Handy–Bessis bounds for a planar rotor in the potential cos 2φ + 4 sin 3φ

A planar rotor has H = n² + V in units of its rotational constant, with V = cos 2φ + 4 sin 3φ and n = −i d/dφ on functions of period 2π. V has a local minimum of −5.00 at φ ≈ 1.57; local minima of −3.54 at φ ≈ −2.57 and −0.574; a local maximum of 3.00 at φ ≈ −1.57; local maxima of 4.54 at φ ≈ 0.478 and 2.66. Bound the lowest level, E₀.

Bounds, including derived ones, are rounded outwards (lower ones down, upper ones up). Widths come from the printed numbers.

The lowest state has no node, so cₜ = ∫ψ cos tφ dφ and sₜ = ∫ψ sin tφ dφ are the moments of a positive measure. For a test function h, (H − E)h = R with
  R = −h″ + (cos 2φ + 4 sin 3φ − E)h.
At E = E₀, ∫Rψ dφ = 0. Taking h = cos tφ and sin tφ gives
  0.5cₜ₊₂ + [t² − E]cₜ + 0.5cₜ₋₂ + 2sₜ₊₃ − 2sₜ₋₃ = 0
  −2cₜ₊₃ + 2cₜ₋₃ + 0.5sₜ₊₂ + [t² − E]sₜ + 0.5sₜ₋₂ = 0
With c₀ = 1, in terms of E, c₁, s₁, c₂, s₂ and c₃,
  s₃ = 0.25E − 0.25c₂
  c₄ = (E + 4s₁ − 8Es₁ + 15c₂)/16
  s₄ = −0.75c₁ + 0.5Ec₁ − s₂ − 0.25c₃
  c₅ = (13c₁ + 2Ec₁ + 28s₂ − 8Es₂ − c₃)/16
  s₅ = (−16 − E − 68s₁ + 8Es₁ − 143c₂ + 32Ec₂)/64

Their Toeplitz matrix must be positive. Where that fails, some h has R > 0, which the integral above forbids at E₀. The table has the best bounds found as more moments are used, each with an exactly checked h. Diagonalization guides the search for E. The interval's width is relative to the first excitation energy, E₁ − E₀ ≈ 0.837.

moments up to | matrix size | E₀ | width | seconds
harmonic 4 | 5 | [−4.56, 3.68] | 9.8 | 0.03
harmonic 6 | 7 | [−2.29, 0.04] | 2.8 | 0.02
harmonic 8 | 9 | [−1.75, −0.61] | 1.4 | 0.04
harmonic 10 | 11 | [−1.29, −1.12] | 0.20 | 0.06
harmonic 12 | 13 | [−1.215, −1.199] | 0.019 | 0.08
harmonic 14 | 15 | [−1.2078, −1.2063] | 0.0018 | 0.1
harmonic 16 | 17 | [−1.207131, −1.207053] | 9.3×10⁻⁵ | 0.2
harmonic 20 | 21 | [−1.20709254, −1.20709235] | 2.3×10⁻⁷ | 0.3

Perturbation theory about the free rotor multiplies its lowest state by 1 + h₁ + h₂ + …, with
  h₁ = (−9 cos 2φ − 16 sin 3φ)/36
  h₂ = (187200 sin φ + 2025 cos 4φ + 7488 sin 5φ − 6400 cos 6φ)/259200
Its energy term vanishes at order 3. Its partial sums, of the terms as rounded, compare with the best bounds on E₀ as follows.

order | energy term | sum | (sum − nearer bound)/(E₁ − E₀)
0 and 1 | 0 | 0 | 1.4
2 | −73/72 ≈ −1.0139 | −1.0139 | 0.23
4 | ≈ −0.1509 | −1.1648 | 0.051
5 | −245/1728 ≈ −0.1418 | −1.3066 | −0.12
6 | ≈ −0.0487 | −1.3553 | −0.18

Let E* be the lowest level for V = 0.5 cos 2φ + 4 sin 3φ. With test functions h,
  R = −h″ + (0.5 cos 2φ + 4 sin 3φ − E)h
  0.25cₜ₊₂ + [t² − E]cₜ + 0.25cₜ₋₂ + 2sₜ₊₃ − 2sₜ₋₃ = 0
  −2cₜ₊₃ + 2cₜ₋₃ + 0.25sₜ₊₂ + [t² − E]sₜ + 0.25sₜ₋₂ = 0
  s₃ = 0.25E − 0.125c₂
  c₄ = (2E + 24s₁ − 32Es₁ + 63c₂)/64
  s₄ = −0.625c₁ + 0.5Ec₁ − s₂ − 0.125c₃
Moments up to harmonic 20 put E* in [−0.93037186, −0.93037164], and E* − E₀ in [0.27672049, 0.27672090].